What does it cost to align the spins of Xe²⁴⁺?

Xe²⁴⁺ (zinc-like xenon) has 30 electrons and a fixed nucleus, with H = Σᵢ(−½∇ᵢ² − 54/rᵢ) + W (continuum, nonrelativistic, atomic units), where W sums 1/rᵢⱼ over 435 pairs. Bound the lowest energy E(S) at total spin S = 0, 2, 5, 7, 9, 10, 11, 14 and 15, and compare it with the ground state's, E₀.

Bounds, including those on the percentage cost of full polarization, are rounded outwards (lower ones down, upper ones up). Gaps and percentages come from the printed numbers.

The Hartree–Fock determinant [Ar] 3d¹⁰ 4s² ¹S gives E₀ ≤ −6966. A multiplet of spin S or more has a component with 15 + S electrons up and 15 − S down, which fill levels separately. Without W, shell n holds n² of each at −1458/n²:

S | up, by shell | down, by shell | Σ 1/(2n²) | E(S) ≥
0 | 1 + 4 + 9 + 1 | 1 + 4 + 9 + 1 | 49/16 | −8931
2 | 1 + 4 + 9 + 3 | 1 + 4 + 8 | 875/288 | −8860
5 | 1 + 4 + 9 + 6 | 1 + 4 + 5 | 427/144 | −8647
7 | 1 + 4 + 9 + 8 | 1 + 4 + 3 | 35/12 | −8505
9 | 1 + 4 + 9 + 10 | 1 + 4 + 1 | 413/144 | −8364
10 | 1 + 4 + 9 + 11 | 1 + 4 | 91/32 | −8293
11 | 1 + 4 + 9 + 12 | 1 + 3 | 11/4 | −8019
14 | 1 + 4 + 9 + 15 | 1 | 79/32 | −7199
15 | 1 + 4 + 9 + 16 | 0 | 2 | −5832

This already excludes S = 15 for the ground state. Smearing the 30 electrons to Gaussians of width s lowers their repulsion, and their difference from a screening charge (charges q shaped like exp(−r²/a²)) has a positive Coulomb energy. Dropping that square gives Onsager's inequality W ≥ Σᵢu(rᵢ) − D, with u(r) = maxₛ[Σq erf(r/√(a² + s²))/r − 1/(√(2π)s)] and D = ΣΣqq′/√(π(a² + a′²)). That leaves independent electrons, whose lowest levels we add up. In −½∇² − 54/r + u with no condition on the spin, (q, a) = (1.7, 0.027), (6, 0.08), (16.1, 0.22), (6.1, 0.44) gives D ≤ 1811.45 and, per electron, the lower bounds 1s² −1255.54, 2s² −217.49, 2p⁶ −207.60, 3s² −66.49, 3p⁶ −62.16, 3d¹⁰ −53.99, 4s² −30.33, so E₀ ≥ −5298.16 − 1811.45 ≥ −7110.

Refitting the screening for each S, and taking a determinant of that spin, brackets each excitation energy:

S | determinant | E(S) ≤ | E(S) ≥ | E(S) − E₀
0 | [Ar] 3d¹⁰ 4s² | −6966 | −7110 | 0 to 144
2 | [Ar] 3d⁹ 4s 4p² | −6941 | −7083 | 0 to 169
5 | [Ar] 3d⁶ 4s 4p³ 4d² | −6859 | −6993 | 0 to 251
7 | [Ne] 3s² 3p⁵ 3d⁵ 4s 4p³ 4d⁴ | −6792 | −6920 | 46 to 318
9 | [Ne] 3s² 3p³ 3d⁵ 4s 4p³ 4d⁵ 4f | −6712 | −6834 | 132 to 398
10 | [Ne] 3s 3p³ 3d⁵ 4s 4p³ 4d⁵ 4f² | −6666 | −6785 | 181 to 444
11 | 1s² 2s² 2p⁵ 3s 3p³ 3d⁵ 4s 4p³ 4d⁵ 4f³ | −6473 | −6585 | 381 to 637
14 | 1s² 2s 2p³ 3s 3p³ 3d⁵ 4s 4p³ 4d⁵ 4f⁶ | −5862 | −5949 | 1017 to 1248
15 | 1s 2s 2p³ 3s 3p³ 3d⁵ 4s 4p³ 4d⁵ 4f⁷ | −4593 | −4661 | 2305 to 2517

Here are the certificates for four of these rows. For S = 5, (q, a) = (1.7, 0.027), (6.3, 0.08), (13.2, 0.22), (8.7, 0.51) and D ≤ 1659.80 (the unrounded sum of self-energies near 42.7, 198, 316, 59.2 and cross terms near 143, 114, 32.7, 401, 120, 233). For S = 7, (q, a) = (1.7, 0.027), (6.2, 0.08), (11.4, 0.21), (10.6, 0.52) and D ≤ 1589.67 (the unrounded sum of self-energies near 42.7, 192, 247, 86.2 and cross terms near 141, 103, 39.1, 355, 141, 243). For S = 11, (q, a) = (1.7, 0.028), (5.1, 0.08), (8.8, 0.19), (14.3, 0.5) and D ≤ 1428.38 (the unrounded sum of self-energies near 41.2, 130, 163, 163 and cross terms near 115, 87.9, 54.8, 246, 163, 265). For S = 15, (q, a) = (1.2, 0.038), (3.4, 0.092), (7.8, 0.21), (17.5, 0.47) and D ≤ 1156.68 (the unrounded sum of self-energies near 15.1, 50.1, 116, 260 and cross terms near 46.3, 49.5, 50.3, 131, 140, 299). Lower bounds on the filled levels:

subshell | S = 5 | S = 7 | S = 11 | S = 15
1s | 1↑ 1↓ −1262.73 | 1↑ 1↓ −1266.72 | 1↑ 1↓ −1281.47 | 1↑ −1324.97
2s | 1↑ 1↓ −224.55 | 1↑ 1↓ −227.93 | 1↑ 1↓ −236.92 | 1↑ −256.19
2p | 3↑ 3↓ −214.78 | 3↑ 3↓ −218.30 | 3↑ 2↓ −228.26 | 3↑ −251.01
3s | 1↑ 1↓ −70.65 | 1↑ 1↓ −72.69 | 1↑ −76.54 | 1↑ −82.38
3p | 3↑ 3↓ −66.51 | 3↑ 2↓ −68.65 | 3↑ −72.81 | 3↑ −79.50
3d | 5↑ 1↓ −58.96 | 5↑ −61.34 | 5↑ −66.10 | 5↑ −73.81
4s | 1↑ −31.75 | 1↑ −32.47 | 1↑ −33.66 | 1↑ −35.22
4p | 3↑ −30.02 | 3↑ −30.76 | 3↑ −32.01 | 3↑ −33.75
4d | 2↑ −26.99 | 4↑ −27.77 | 5↑ −29.11 | 5↑ −30.91
4f | empty | empty | 3↑ −25.65 | 7↑ −26.93

So E(5) ≥ −5333.15 − 1659.80 ≥ −6993, E(7) ≥ −5330.26 − 1589.67 ≥ −6920, E(11) ≥ −5155.74 − 1428.38 ≥ −6585 and E(15) ≥ −3503.65 − 1156.68 ≥ −4661. As −6920 > −6966, every ground state of Xe²⁴⁺ has S ≤ 6. S = 5 is not excluded: its determinant is 107 above the best one, but its gap is 134. Between neighbouring rows the bounds prove E(10) < E(11), E(11) < E(14) and E(14) < E(15).

Each gap, split by evaluating the steps in the determinant, against its exchange energy X (uncertified):

S | gap | smearing loss | dropped square | the rest | X | gap/X
0 | 144 | 63 | 79 | 2 | 155 | 0.93
2 | 142 | 62 | 77 | 3 | 153 | 0.93
5 | 134 | 59 | 74 | 1 | 148 | 0.91
7 | 128 | 56 | 71 | 1 | 146 | 0.88
9 | 122 | 53 | 68 | 1 | 146 | 0.84
10 | 119 | 51 | 65 | 3 | 146 | 0.82
11 | 112 | 48 | 61 | 3 | 142 | 0.79
14 | 87 | 36 | 49 | 2 | 135 | 0.64
15 | 68 | 25 | 41 | 2 | 123 | 0.55

From S = 0 to 15 the antiparallel pairs, which no Fermi hole keeps apart, go from 225 to 0, and the smearing loss from 41% to 20% of X. Full polarization costs between 33.0% and 35.5% of the total binding energy.